A Delsarte–Yudin test of an eigenspace embedding of the affine polar graph VO⁺(6, 2) as a ground state of 1/(r² + 1)² on S³⁴

N = 64 classical particles lie on the unit sphere in ℝ³⁵, and r is the chord between two. The energy E sums 1/(r² + 1)² over all 2016 pairs, and E₀ is its minimum. The candidate is the vertices of the affine polar graph VO⁺(6, 2), which is distance-regular with intersection array {35, 16; 1, 20}, projected on the eigenspace 3 of its adjacency matrix and normalized.

Bounds are rounded outwards (lower ones down, upper ones up). Unlike other decimals, differences from a bound (also as percentages) use its printed value.

A vertex has 35, 28 others at graph distances 1, 2. The eigenvalue equation for the inner products t_i at distance i reads 35t₁ = 3, 1 + 18t₁ + 16t₂ = 3t₁, so they are 3/35, −1/7. Their squares sum to 64/35 over all vertices, which confirms the dimension 64/(64/35) = 35.

With t = x·y = 1 − r²/2, a pair has f(t) = 1/(3 − 2t)². The zonal polynomials of S³⁴ are P₁ = t, P₂ = (35t² − 1)/34, P₃ = (37t³ − 3t)/34, … Decimals are calculated from unrounded values, and then rounded.
t | partners n | f | P₂ | P₃
−1/7 | 28 | 49/529 | −1/119 | 55/5831
3/35 | 35 | 1225/9801 | −13/595 | −5013/728875
So E/N = ½ Σ n f = 3.48406. The candidate's structure factors S_k = 1 + Σ n P_k are S₁ = 0, S₂ = 0, S₃ = 21312/20825, so it's a 2-design. Any configuration's S_k are sums of squares, and for h = Σ c_k P_k,
2E/N = 64c₀ − h(1) + Σ n (f − h) + Σ_(k≥1) c_k S_k.
A bound needs h ≤ f and c₁, c₂, … ≥ 0.

Interpolating f at its own −1/7, −1/7, 3/35, 3/35 gives Newton coefficients 49/529, 1372/12167, 0.126041, 0.121864, and h = 0.115393 + 0.158159 P₁ + 0.146116 P₂ + 0.111983 P₃. It proves E₀/N ≥ 3.4267, and misses the candidate by (c₃S₃)/2 ≈ 0.057.

In an ideal 2-design, the 63 partners would have Σt = −1, Σt² = 29/35. Radau quadrature puts them at −1 and the root of 1085t + 3, that is at −1, −0.0028, with weights 0.83, 62.17. Let h touch f nearby. The divided differences of f at −1, 0, 0 are
order 0: 1/25, 1/9, 1/9
order 1: 16/225, 4/27
order 2: 52/675
Newton's products expand as
t + 1 = 1 + P₁
(t + 1)t = 1/35 + P₁ + (34/35) P₂
So h = 2677/23625 + (4/27) P₁ + (1768/23625) P₂. The slack f − h = (4/675)(t + 1)t²(27 − 13t)/(3/2 − t)² is nonnegative on [−1, 1). Hence E₀/N ≥ (64c₀ − h(1))/2 = (64 × 2677/23625 − 227/675)/2, and
3.4578 ≤ E₀/N ≤ 3.4841.

These bounds differ by 0.0263, which is 17% of the 0.158 saved over random positions. Of the slack, 59.2% comes from t = −1/7 and 40.8% from t = 3/35. The candidate is not a ground state: numerical descent reaches a verified E/N ≤ 3.4608, which is below the candidate's E/N by 0.0233, or 89% of the gap. So 3.4578 ≤ E₀/N ≤ 3.4608.

Lower degrees give 3.427 (degree 1, contacts at −0.016).